BH₂⁶⁺ as an isosceles triangle with an apex of 120°: a two-sided bound from Temple's inequality, with the next level bounded by Sturmians

An electron moves around these fixed nuclei, with positions (x, y, z) in bohr:
  1: charge 5 at (−0.002, 0, 0)
  2: charge 1 at (0.118, 0.208, 0)
  3: charge 1 at (0.118, −0.208, 0)
E is the ground-state energy. In atomic units, without the constant repulsion between the nuclei, H = −∇²/2 + V, where V is the sum over the nuclei of −(charge)/(distance from the nucleus). Write Δ for ∇².
A variational calculation with many Gaussians gives E ≈ −19.491 (computed). It guides the search, but the proof does not rely on it. The task is to bound E from both sides, without a basis set. Proved bounds are rounded outwards at each step, and the window comes from the printed bounds.

Let E₁ be the next level among states that are even in y and z, as the lowest one is. On these states (H − E)(H − E₁) ≥ 0, as no level lies between. For a trial state with mean ⟨H⟩ < E₁ and variance σ² = ⟨H²⟩ − ⟨H⟩², that gives
  ⟨H⟩ − σ²/(E₁ − ⟨H⟩) ≤ E ≤ ⟨H⟩ (Temple's inequality).
E₁ may be replaced by a proved lower bound that is still above ⟨H⟩, but not by a variational estimate, which is too high. So first bound E₁ from below.

Let T = (k² − ∇²)/2. By the Birman–Schwinger principle, H has as many levels below −k²/2 as −kT⁻¹V has eigenvalues above k. For one nucleus of charge Z, that operator's eigenvalues are Z/n, and its eigenfunctions are the Sturmians of shell n, which are hydrogen-like orbitals that all have the exponent k. Keep the shells n ≤ N on each nucleus, and raise its other eigenvalues to Z/(N + 1). In the inner product ⟨f|T|g⟩, that gives
  −kT⁻¹V ≤ C + F,
where the number C is the sum of Z/(N + 1) over the nuclei, and F is the sum of Z(1/n − 1/(N + 1)) times the projection on each shell that is kept. F has finite rank, so its eigenvalues are those of a small matrix of the Sturmians' overlaps. These are polynomials times exponentials, such as (1 + kR) exp(−kR) for two 1s Sturmians a distance R apart. If C plus F's second largest eigenvalue on these states is at most k, then E₁ ≥ −k²/2. Each step tries one more shell on each group of nuclei, up to N = 3, and keeps the best if it gains enough. Here are the smallest such k, rounded up, as shells are added, where N is listed for the groups of nuclei {1} and {2, 3}:
  N | size of the matrix | C | k | F's two largest eigenvalues | −k²/2, rounded down
  1, 1 | 2 | 3.500 | 3.64 | 3.145, 0.131 | −6.7
One more step, not shown, raises the bound by less than 5% of its distance from the computed E, so it is not kept. At k = 3.64, the condition was verified in interval arithmetic, which proves E₁ ≥ −6.7.

Terms that are alike share a coefficient, and are written as sums:
  Σ is over all the nuclei
  Σ_A is over nucleus 1
  Σ_B is over nuclei 2 and 3
  Σ_K is over the pairs (1, 2) and (1, 3), 0.24 apart
  Σ_L is over the pair (2, 3), 0.42 apart
Inside a sum, a is the electron's distance from the first nucleus and b from the second. So |∇a| = 1 and Δa = 2/a, and c = ∇a·∇b is the cosine of the angle between the directions to the two nuclei. Also r² = x² + y² + z².

Now take ψ = P, with P a combination of Slater-like functions, so that Hψ = VP − ΔP/2. The variance is the mean square of Hψ/ψ − ⟨H⟩, the deviation of the local energy. The tables of regions show where that is large, but do not steer the search. Each round scans a fixed list of functions, with exponents and constants sized from the variational calculation, skipping any that are nearly combinations of those in use. Of the candidates that do not raise ⟨H⟩ too far, it keeps the one that gives the least σ². The others shown are sampled afterwards, favouring a low σ² or ⟨H⟩ but leaving out near-ties with the one kept. These rounds are only computed, and the last state is then treated rigorously.

Using the computed E, draw an exponent at random near 0.9√(−2E), and round it. Start with equal orbitals on all the nuclei, P = Σ(exp(−5.6a)).
Then ⟨H⟩ ≈ −17.4 and σ² ≈ 200. Temple's correction is about 200/11 ≈ 18.

Round 1. The variance comes from these regions:
  region | probability | share of σ² | mean deviation there
  within 0.1 of nucleus 1 | 4% | 18% | −24
  within 0.1 of nucleus 2 or 3 | 7% | 68% | 29
  in between | 83% | 14% | −1
  over 0.5 from every nucleus | 6% | under 0.5% | 0.1
Some of the candidates have these Laplacians:
  f = z² exp(−5.6√(0.2 + r²))/(0.2 + r²), Δf = (2/(0.2 + r²) − 39.2z²/((0.2 + r²)√(0.2 + r²)) − 14z²/(0.2 + r²)² + 31.36r²z²/(0.2 + r²)² + 28r²z²/((0.2 + r²)²√(0.2 + r²)) + 8r²z²/(0.2 + r²)³) exp(−5.6√(0.2 + r²)).
  f = x exp(−5.6√(0.05 + r²))/(0.05 + r²), Δf = (−28x/((0.05 + r²)√(0.05 + r²)) − 10x/(0.05 + r²)² + 31.36r²x/(0.05 + r²)² + 28r²x/((0.05 + r²)²√(0.05 + r²)) + 8r²x/(0.05 + r²)³) exp(−5.6√(0.05 + r²)).
  f = Σ_B(a² exp(−10a)), Δf = Σ_B((6 − 60a + 100a²) exp(−10a)).
  f = Σ_B(exp(−5.6a)), Δf = Σ_B((31.36 − 11.2/a) exp(−5.6a)).
  f = Σ_K(exp(−4.48a − 1.12b)), Δf = Σ_K((−8.96/a − 2.24/b + 1.2544(17 + 8c)) exp(−4.48a − 1.12b)).
  f = Σ_B(exp(−10a)), Δf = Σ_B((100 − 20/a) exp(−10a)).
With the coefficients that minimize σ² for each of the 90 candidates, the results include:
  function | its coefficient | ⟨H⟩ | σ²
  z² exp(−5.6√(0.2 + r²))/(0.2 + r²) | 26 | −15.74 | 159
  x exp(−5.6√(0.05 + r²))/(0.05 + r²) | no gain (meaning under about 1%)
  Σ_B(a² exp(−10a)) | 44 | −17.28 | 94.1
  Σ_B(exp(−5.6a)) | −0.91 | −19.44 | 3.85
  Σ_K(exp(−4.48a − 1.12b)) | 170 | −19.42 | 5.29
  Σ_B(exp(−10a)) | −0.57 | −18.25 | 46.4
Keep Σ_B(exp(−5.6a)). Rounded, P = Σ(exp(−5.6a)) − 0.91 Σ_B(exp(−5.6a)).
Then ⟨H⟩ ≈ −19.44 and σ² ≈ 3.9. Temple's correction is about 3.9/13 ≈ 0.30.

Round 2. The variance comes from these regions:
  region | probability | share of σ² | mean deviation there
  within 0.1 of nucleus 1 | 9% | 41% | 1.2
  within 0.1 of nucleus 2 or 3 | 4% | 17% | −0.1
  in between | 82% | 37% | −0.2
  over 0.5 from every nucleus | 5% | 5% | 1.8
Some of the candidates have these Laplacians:
  f = Σ_A(a exp(−10a)), Δf = Σ_A((2/a − 40 + 100a) exp(−10a)).
  f = Σ_K(ab exp(−7.5a − 7.5b)), Δf = Σ_K((2a/b + 2b/a − 15a(2 + c) − 15b(2 + c) + 2c + 112.5ab(1 + c)) exp(−7.5a − 7.5b)).
  f = Σ_K((b − a) exp(−5.6b)), Δf = Σ_K((−2/a + 2/b − 11.2(b − a)/b + 11.2(c − 1) + 31.36(b − a)) exp(−5.6b)).
  f = Σ_K(exp(−1.12a − 4.48b)), Δf = Σ_K((−2.24/a − 8.96/b + 1.2544(17 + 8c)) exp(−1.12a − 4.48b)).
With the coefficients that minimize σ² for each of the 88 candidates, the results include:
  function | its coefficient | ⟨H⟩ | σ²
  Σ_A(a exp(−10a)) | 0.50 | −19.445 | 1.58
  Σ_K(ab exp(−7.5a − 7.5b)) | 4.5 | −19.451 | 1.40
  Σ_K((b − a) exp(−5.6b)) | 0.27 | −19.442 | 1.15
  Σ_K(exp(−1.12a − 4.48b)) | 0.33 | −19.443 | 1.05
  Σ_L(exp(−5.6b)/(0.5 + a) + exp(−5.6a)/(0.5 + b)) | 0.17 | −19.476 | 1.96
  Σ_K(exp(−4.48a − 1.12b)) | 0.51 | −19.445 | 0.952
Keep Σ_K(exp(−4.48a − 1.12b)). Rounded, P = Σ(exp(−5.6a)) − 0.92 Σ_B(exp(−5.6a)) + 0.5 Σ_K(exp(−4.48a − 1.12b)).
Then ⟨H⟩ ≈ −19.445 and σ² ≈ 0.95. Temple's correction is about 0.95/13 ≈ 0.073.

Round 3. The variance comes from these regions:
  region | probability | share of σ² | mean deviation there
  within 0.1 of nucleus 1 | 9% | 8% | −0.9
  within 0.1 of nucleus 2 or 3 | 4% | 10% | −1.4
  in between | 82% | 62% | within ±0.05
  over 0.5 from every nucleus | 5% | 20% | 1.9
Some of the candidates have these Laplacians:
  f = Σ_A(a exp(−5.6a)), Δf = Σ_A((2/a − 22.4 + 31.36a) exp(−5.6a)).
  f = Σ_K(a exp(−5.6b)), Δf = Σ_K((2/a − 11.2a/b + 31.36a − 11.2c) exp(−5.6b)).
  f = Σ_K((a + b)² exp(−2.8a − 2.8b)), Δf = Σ_K((4(a + b)/a − 5.6(a + b)²/a + 4(a + b)/b − 5.6(a + b)²/b + 4(1 + c) − 22.4(1 + c)(a + b) + 15.68(1 + c)(a + b)²) exp(−2.8a − 2.8b)).
  f = Σ_K((a² − b²) exp(−15a)), Δf = Σ_K((−90a + 30b²/a + 225a² − 225b² + 60bc) exp(−15a)).
  f = Σ_L((a² − b²) exp(−10a) + (b² − a²) exp(−10b)), Δf = Σ_L((−60a + 20b²/a + 100a² − 100b² + 40bc) exp(−10a) + (20a²/b − 60b − 100a² + 40ac + 100b²) exp(−10b)).
  f = Σ_L((a − b) exp(−5.6a) + (b − a) exp(−5.6b)), Δf = Σ_L((2/a − 11.2(a − b)/a − 2/b + 11.2(c − 1) + 31.36(a − b)) exp(−5.6a) + (−2/a + 2/b − 11.2(b − a)/b + 11.2(c − 1) + 31.36(b − a)) exp(−5.6b)).
With the coefficients that minimize σ² for each of the 85 candidates, the results include:
  function | its coefficient | ⟨H⟩ | σ²
  Σ_A(a exp(−5.6a)) | −1.6 | −19.4880 | 0.120
  Σ_K(a exp(−5.6b)) | −0.24 | −19.4777 | 0.275
  Σ_K((a + b)² exp(−2.8a − 2.8b)) | −0.14 | −19.4844 | 0.177
  Σ_K((a² − b²) exp(−15a)) | −0.26 | −19.4456 | 0.927
  Σ_L((a² − b²) exp(−10a) + (b² − a²) exp(−10b)) | −0.065 | −19.4468 | 0.942
  Σ_L((a − b) exp(−5.6a) + (b − a) exp(−5.6b)) | no gain
Keep Σ_A(a exp(−5.6a)). Rounded, P = Σ(exp(−5.6a)) − 0.87 Σ_B(exp(−5.6a)) + 2.2 Σ_K(exp(−4.48a − 1.12b)) − 1.55 Σ_A(a exp(−5.6a)).
Then ⟨H⟩ ≈ −19.4883 and σ² ≈ 0.12. Temple's correction is about 0.12/13 ≈ 0.0092.
One more round finds a smaller σ², but it is below the search's preset floor on σ², so that state is not kept, and the search stops.

For the last state kept, integration with interval arithmetic on boxes, with separate bounds at the nuclei and far away, gives −19.48903 ≤ ⟨H⟩ ≤ −19.48748 and σ² ≤ 0.122. Temple's correction is at most 0.122/12.7 ≤ 0.00961, which proves −19.49864 ≤ E ≤ −19.48748, a window of 0.011.